Casimir bounds for Mn₈ as a triple cubane

All 8 sites are Mn²⁺ (s = 5/2). H = Σ J Sᵢ·Sⱼ over 16 bonds (model values, cm⁻¹):
J = 6 on 3–5, 3–6, 4–5, 4–6
J = 3 on 1–3, 1–4, 2–3, 2–4, 5–7, 5–8, 6–7, 6–8
J = 1 on 1–2, 3–4, 5–6, 7–8
Bound E₀, the lowest of its 1,679,616 energies, by splitting H into solvable pieces.

Bounds are rounded outwards (lower ones down, upper ones up). Gaps come from the printed bounds.

If H is a sum of pieces, E₀ is at least the sum of their lowest eigenvalues. S(A) sums the spins on the sites A, so S(A)² = Σ s(s+1) + 2Σ Sᵢ·Sⱼ. Two such spins of sizes a and b, coupled to c (written a ⊗ b → c), have S(A)·S(B) = [c(c+1) − a(a+1) − b(b+1)]/2. Images are under the 32 symmetries generated by (7 8), (5 6), (3 4), (1 2) and (1 7)(2 8)(3 5)(4 6).

Minimizing each bond, E₀ ≥ −4×(5/2)×(5/2 + 1) − 8×3×(5/2)×(5/2 + 1) − 4×6×(5/2)×(5/2 + 1) = −455. That would need S₃·S(1,2,4,5,6) = −5×8.75 = −43.75, below its minimum −33.75.

A star is a site with some of its neighbours. A linear program shares the couplings among stars:
  0.5 S₃·S(1,2,4,5,6) ≥ −0.5×(5/2)×(25/2 + 1) = −16.875; likewise S₄·S(1,2,3,5,6), S₅·S(3,4,6,7,8) and S₆·S(3,4,5,7,8)
  2.5 S₃·S(1,2,5,6) ≥ −2.5×(5/2)×(10 + 1) = −68.75; likewise S₄·S(1,2,5,6), S₅·S(3,4,7,8) and S₆·S(3,4,7,8)
  S₁·S₂ ≥ −(5/2)×(5/2 + 1) = −8.75; likewise S₇·S₈
Pairs in several pieces get their full J: 2.5 + 0.5 = 3 on 1–3; 2×0.5 = 1 on 3–4; 2×2.5 + 2×0.5 = 6 on 3–5 (and pairs equivalent by symmetry). So E₀ ≥ −4×16.875 − 4×68.75 − 2×8.75 = −360. No weights do better: ⟨Sᵢ·Sⱼ⟩ = −8.75 on 1–2, 7–8; −6.25 on 1–3, 1–4, 2–3, 2–4, 3–4, 5–6, 5–7, 5–8, 6–7, 6–8; −7.5 on 3–5, 3–6, 4–5, 4–6 obeys all such inequalities at this energy. But it makes S(3,4,5,6)² = 35 + 2×(−2×6.25 − 4×7.5) = −50, below its minimum 0.

Adding triangles and tetrahedra:
  2 S₃·S(1,2,5,6) ≥ −2×(5/2)×(10 + 1) = −55; likewise S₄·S(1,2,5,6), S₅·S(3,4,7,8) and S₆·S(3,4,7,8)
  0.5 S(1,2,3,4)² ≥ 0; likewise S(5,6,7,8)²
  S₃·S(5,6) ≥ −(5/2)×(5 + 1) = −15; likewise S₄·S(5,6), S₅·S(3,4) and S₆·S(3,4)
Pairs in several pieces get their full J: 2 + 1 = 3 on 1–3; 2×2 + 2×1 = 6 on 3–5 (and pairs equivalent by symmetry). Subtract the squares' s(s+1) terms, 4×8.75 = 35. So E₀ ≥ −4×55 − 4×15 − 35 = −315. Bicliques such as S(3,4)·S(1,2,5,6) gain nothing.

S(A)², S(B)² and S(A)·S(B) commute, so mixed pieces are solvable too, bonded or not:
  3 S(3,4)·S(1,2,5,6) + 0.5 S(1,2,5,6)² is least at 5 ⊗ 10 → 5: 3×(−55) + 0.5×110 = −110 [2 images]
  −S₁·S₅ ≥ −(5/2)×(5/2) = −6.25; likewise S₁·S₆, S₂·S₅, S₂·S₆, S₃·S₇, S₃·S₈, S₄·S₇ and S₄·S₈
Pairs in several pieces get their full J: 1 − 1 = 0 on 1–5; 2×3 = 6 on 3–5 (and pairs equivalent by symmetry). Subtract the squares' s(s+1) terms, 4×8.75 = 35. So E₀ ≥ −2×110 − 8×6.25 − 35 = −305.

Any state's mean energy bounds E₀ from above. A collinear state with 3, 4, 7, 8 down frustrates 1–2, 3–4, 5–6, 7–8 and gives −4×37.5 − 8×18.75 + 4×6.25 = −275. In a coupled state Sᵢ acts as gᵢS(A) (projection theorem), with g = 1 at first. Joining A to B adds the energy K times the product S(A)·S(B), where K = Σ J gᵢgⱼ over the bonds between them:
  Align S(1,2,5,6) to 10: g = 1/4, inner bonds 2×1×6.25 = 12.5.
  Align S(3,4,7,8) to 10: g = 1/4, inner bonds 2×1×6.25 = 12.5.
  S(1,2,5,6) with S(3,4,7,8), 10 ⊗ 10 → 0: product (0 − 110 − 110)/2 = −110, K = 8×3×(1/4)×(1/4) + 4×6×(1/4)×(1/4) = 3, energy −330.
So E₀ ≤ 2×12.5 − 330 = −305, with S = 0.

method | certified E₀ | relative gap to −305.00
16 bonds | ≥ −455.00 | 49%
+ 120 stars | ≥ −360.00 | 18%
+ 15 triangles and tetrahedra | ≥ −315.00 | 3.3%
+ 27 bicliques | ≥ −315.00 | 3.3%
10 pieces as above | ≥ −305.00 | 0
SDP, ⟨O†O⟩ ≥ 0 for O linear in the spins (6 moments, <0.1 s) | ≥ −385.01 | 26%
SDP, O quadratic (53 moments, <0.1 s) | ≥ −305.001 | <0.001%
collinear | ≤ −275.00 | 9.8%
coupled | ≤ −305.00 | 0

The bounds meet: E₀ = −305 cm⁻¹ exactly, and the coupled state minimizes every piece of the last split at once.